Moment hierarchy for a compass–Heisenberg-type model on the rhombus-decorated square lattice, K = (−1, −1), J = 0.3

Spins 1/2 with Pauli matrices σ = (X, Y, Z) sit on the infinite square lattice with every bond replaced by two paths of two bonds. Its 2D cell has five sites (A, B1 to B4), and B1(0,1) is B1 shifted by (0,1) cells. Each cell's eight bonds form two symmetry classes:
class 1, K₁ = −1: x-bonds A–B1, A–B3; z-bonds A–B2, A–B4 (making four-arm stars)
class 2, K₂ = −1: y-bonds A–B1(0,1), A–B2(−1,0), A–B3(0,1), A–B4(−1,0) (making four-arm stars)
H = Σ K σᵞᵢσᵞⱼ + J Σ σᵢ·σⱼ counts each bond once, with J = 0.3. Here γ is the bond's own axis. Bound the ground-state energy per site, e.

Bounds and proved ranges are rounded outwards (lower ends down, upper ends up), and a tiny safety margin can shift even round values. Gaps and percentages come from the printed numbers.

Let k₁, k₂ be the means of ⟨σᵞσᵞ⟩ over each class and c₁, c₂ those of ⟨σ·σ⟩ over each class. Then e = −0.8 k₁ − 0.8 k₂ + 0.24 c₁ + 0.24 c₂. A symmetry that permutes the bonds' axes permutes X, Y and Z with them, by a rotation that includes time reversal if the permutation is odd. One bond is diagonal in Bell states, with levels 0.1, 1.3, −0.7, −0.7. Term by term, e ≥ −(8/5) × 0.7 = −1.1200.

Any state bounds e from above. These repeat a unit along the given cell vectors, perhaps with commuting or disjoint gates on top, so that interval arithmetic can evaluate them on the infinite lattice.
optimized unit | repeated by | e ≤
ten unentangled spins | (1,1) (1,−1) | −0.8 + 10⁻⁶
ten spins with 16 commuting gates exp(−iθSᶻSᶻ), one a bond, in local axes | (1,1) (1,−1) | −0.8144
one 11-site and one 9-site cluster | (2,−2) (1,1) | −0.8086
two 10-site clusters joined by four 4-site gates | (2,2) (1,−1) | −0.8157

The matrix ⟨P†Q⟩ over any list of operators is positive semidefinite in every state. A ground state averaged over symmetries keeps its energy, so entries can be equated under translations and 4 point operations, and many vanish or coincide by spin symmetries and time reversal. Optimizing over the remaining entries, or moments, is a semidefinite program, whose dual certificate is verified in interval arithmetic. Lists are centred on A and B1, with 1 included, and reach is the sum of an operator's sites' distances from the centre, in bonds. For example, with A, B1, B2, B1(0,1) as sites 0 to 3, the matrix's real part includes
P \ Q | X₀ | X₁ | X₂ | iZ₀Y₂ | iZ₀Y₃
X₀ | 1 | k₁ | ⟨X₀X₂⟩ | ⟨Y₀Y₂⟩ | k₂
X₁ | k₁ | 1 | ⟨X₁X₂⟩ | 0 | 0
X₂ | ⟨X₀X₂⟩ | ⟨X₁X₂⟩ | 1 | −k₁ | 0
iZ₀Y₂ | ⟨Y₀Y₂⟩ | 0 | −k₁ | 1 | ⟨Y₂Y₃⟩
iZ₀Y₃ | k₂ | 0 | 0 | ⟨Y₂Y₃⟩ | 1

rung | operators added (how many at each centre) | moments | e ≥ | relative gap to −0.8157 | uncertified k₁, k₂, c₁, c₂ | seconds
1 | X, Y, Z to reach 1 (27+9); H's own bond strings to reach 1 (24+6) | 32 | −0.8267 | 1.3% | 0.18, 0.94, −0.61, 0.90 | <0.1
2 | X, Y, Z to reach 5 (255+192); H's own bond strings to reach 3 (48+48) | 899 | −0.8267 | 1.3% | 0.18, 0.94, −0.61, 0.89 | 0.7
3 | other Pauli strings on bonds to reach 3 (96+96) | 1341 | −0.8220 | 0.77% | 0.15, 0.94, −0.68, 0.91 | 2
4 | X, Y, Z to reach 8 (507+570); other Pauli strings on bonds to reach 7 (384+384) | 4266 | −0.8219 | 0.76% | 0.15, 0.95, −0.68, 0.91 | 46

Starting from rung 3's −0.8220, each group of operators is either dropped or extended by one shell, and the extensions' gains were used to choose rung 4:
operators | e ≥ if dropped | next reach (how many) | moments | e ≥ if extended
X, Y, Z | −0.8267 | 6 (291+336) | 1570 | −0.8220
H's own bond strings | −0.8221 | 5 (120+84) | 1995 | −0.8220
other Pauli strings on bonds | −0.8267 | 5 (240+168) | 2209 | −0.8220

Rung 4 raises the −1.1200 found by hand to −0.8219, with a separate certificate that isn't printed. So −0.8219 ≤ e ≤ −0.8157, which is 0.0157 to 0.0219 below the unentangled state's −0.8. Diagonalizing 10 sites with periods (1,1) (1,−1) gives an uncertified −0.8175. Minimizing and maximizing a mean under rung 3 and e ≤ −0.8157 bounds it too.
symmetry-averaged mean | rung 4, uncertified | best trial state | proved range
k₁ | 0.152 | 0.100 | 0.066 to 0.253
k₂ | 0.945 | 0.974 | 0.852 to 0.990
c₁ | −0.682 | −0.788 | not run
c₂ | 0.914 | 0.971 | 0.741 to 0.988

At other values of J, rung 3 and a state with commuting gates, its repeating unit and angles chosen afresh for each row, give these bounds, beside the rung's uncertified means:
J | e ≥ | e ≤ | relative gap | k₁ | k₂ | c₁ | c₂
−0.3 | −1.3547 | −1.3332 | 1.6% | 0.21 | 0.91 | 0.97 | 0.95
−0.1 | −1.0532 | −1.0274 | 2.5% | 0.27 | 0.87 | 0.93 | 0.90
0.1 | −0.8721 | −0.8522 | 2.3% | 0.26 | 0.87 | −0.43 | 0.84
0.5 | −0.8001 | −0.7999 | 0.025% | 0.36 | 0.27 | −0.27 | −0.45
0.7 | −1.0216 | −0.9907 | 3.1% | 0.29 | −0.16 | −0.37 | −1.27
1.1 | −1.7520 | −1.6150 | 8.5% | −0.44 | −0.28 | −1.34 | −1.31